Bounds on the width of the lowest band of a planar rotor in the potential 3 cos φ − 15 cos 4φ + 4 cos 6φ

A planar rotor has H = (n − g)² + V in units of its rotational constant, with V = 3 cos φ − 15 cos 4φ + 4 cos 6φ and n = −i d/dφ on functions of period 2π. A flux of g quanta threads its ring. Bound the width of the lowest band, Δ, which is the ground energy at g = ½ minus that at g = 0.

Bounds, including derived ones, are rounded outwards (lower ones down, upper ones up). The relative width of Δ's interval comes from the printed numbers.

Gauging g away makes ψ periodic at g = 0 and antiperiodic at g = ½. Let E₀ be the lowest periodic level, and E₊ and E₋ the lowest even and odd antiperiodic ones, so that Δ = min(E₊, E₋) − E₀. In z = cos φ, V = 128z⁶ − 312z⁴ + 192z² + 3z − 19. Each of these states has the sign of a known function G, so μₜ = ∫zᵗ Gψ dφ are moments of a positive measure (Handy and Bessis). Write (H − E)Gh = GR, with primes for d/dz. Then ∫GRψ = 0 for h = zᵗ is their recursion, and their Hankel minors are nonnegative.
For E₀, with G = 1 and μ₀ = 1:
  R = (z² − 1)h″ + zh′ + (128z⁶ − 312z⁴ + 192z² + 3z − 19 − E)h
  128μₜ₊₆ − 312μₜ₊₄ + 192μₜ₊₂ + 3μₜ₊₁ + [(t² − 19) − E]μₜ − t(t − 1)μₜ₋₂ = 0
  μ₆ = (19 + E − 3μ₁ − 192μ₂ + 312μ₄)/128
  μ₇ = (18μ₁ + Eμ₁ − 3μ₂ − 192μ₃ + 312μ₅)/128
  μ₈ = (773 + 39E − 117μ₁ − 7248μ₂ + 16Eμ₂ − 48μ₃ + 9096μ₄)/2048
  μ₄μ₆ − μ₅² = (19μ₄ + Eμ₄ − 3μ₁μ₄ − 192μ₂μ₄ + 312μ₄² − 128μ₅²)/128 ≥ 0
For E₊, with G = cos(φ/2) and μ₀ = 1:
  R = (z² − 1)h″ + (2z − 1)h′ + (128z⁶ − 312z⁴ + 192z² + 3z − 18.75 − E)h
  128μₜ₊₆ − 312μₜ₊₄ + 192μₜ₊₂ + 3μₜ₊₁ + [0.25(4t² + 4t − 75) − E]μₜ − tμₜ₋₁ − t(t − 1)μₜ₋₂ = 0
  μ₆ = (75 + 4E − 12μ₁ − 768μ₂ + 1248μ₄)/512
  μ₇ = (4 + 67μ₁ + 4Eμ₁ − 12μ₂ − 768μ₃ + 1248μ₅)/512
  μ₈ = (3053 + 156E − 340μ₁ − 29136μ₂ + 64Eμ₂ − 192μ₃ + 36384μ₄)/8192
  μ₄μ₆ − μ₅² = (75μ₄ + 4Eμ₄ − 12μ₁μ₄ − 768μ₂μ₄ + 1248μ₄² − 512μ₅²)/512 ≥ 0
For E₋, with G = sin(φ/2) and μ₀ = 1:
  R = (z² − 1)h″ + (2z + 1)h′ + (128z⁶ − 312z⁴ + 192z² + 3z − 18.75 − E)h
  128μₜ₊₆ − 312μₜ₊₄ + 192μₜ₊₂ + 3μₜ₊₁ + [0.25(4t² + 4t − 75) − E]μₜ + tμₜ₋₁ − t(t − 1)μₜ₋₂ = 0
  μ₆ = (75 + 4E − 12μ₁ − 768μ₂ + 1248μ₄)/512
  μ₇ = (−4 + 67μ₁ + 4Eμ₁ − 12μ₂ − 768μ₃ + 1248μ₅)/512
  μ₈ = (3053 + 156E − 596μ₁ − 29136μ₂ + 64Eμ₂ − 192μ₃ + 36384μ₄)/8192
  μ₄μ₆ − μ₅² = (75μ₄ + 4Eμ₄ − 12μ₁μ₄ − 768μ₂μ₄ + 1248μ₄² − 512μ₅²)/512 ≥ 0

An h with R > 0 contradicts this, and so excludes E. The table has the best bounds found as more moments are used, each with an exactly checked h. Diagonalization guides the search for E.

moments up to | E₀ | E₊ | E₋ | Δ | seconds
z⁶ | ≥ −19.04 | ≥ −18.85 | ≥ −18.79 | none | 0.08
z⁸ | [−17.62, 14.20] | ≥ −17.35 | [−17.54, 14.20] | ≤ 31.9 | 0.1
z¹⁰ | [−11.34, 1.01] | [−11.06, 3.50] | [−11.16, 7.33] | ≤ 14.9 | 0.2
z¹² | [−10.31, −2.55] | [−9.71, −1.76] | [−10.38, −4.37] | ≤ 5.94 | 0.2
z¹⁶ | [−7.55, −6.81] | [−7.32, −6.22] | [−7.58, −6.81] | ≤ 0.74 | 0.3
z²⁰ | [−7.054, −6.960] | [−6.864, −6.766] | [−7.055, −6.957] | ≤ 0.097 | 0.3
z²⁴ | [−7.0087, −7.0024] | [−6.8186, −6.8127] | [−7.0078, −7.0013] | ≤ 0.0074 | 0.6
z²⁸ | [−7.00569, −7.00542] | [−6.81582, −6.81556] | [−7.00473, −7.00445] | [0.00069, 0.00124] | 0.8
z³² | [−7.0055570, −7.0055488] | [−6.8156984, −6.8156902] | [−7.0045977, −7.0045889] | [0.0009511, 0.0009681] | 1
z⁴⁰ | [−7.005552882, −7.005552876] | [−6.815694303, −6.815694298] | [−7.004593417, −7.004593412] | [0.000959459, 0.000959470] | 3

The last interval for Δ has a width of 1.1×10⁻⁵ times its midpoint. At g = ½ the ground state is odd about φ = 0 in this gauge, and the first excitation energy lies in [0.188899109, 0.188899119].

The same method gives Δ as the moment of inertia is scaled, with V and the unit of energy kept. The factor 3 was not tried, as diagonalization gives too small a Δ there.

factor | Δ
0.5 | [0.01485546, 0.01485615]
1 | [0.000959459, 0.000959470]
2 | [0.00000603, 0.00000620]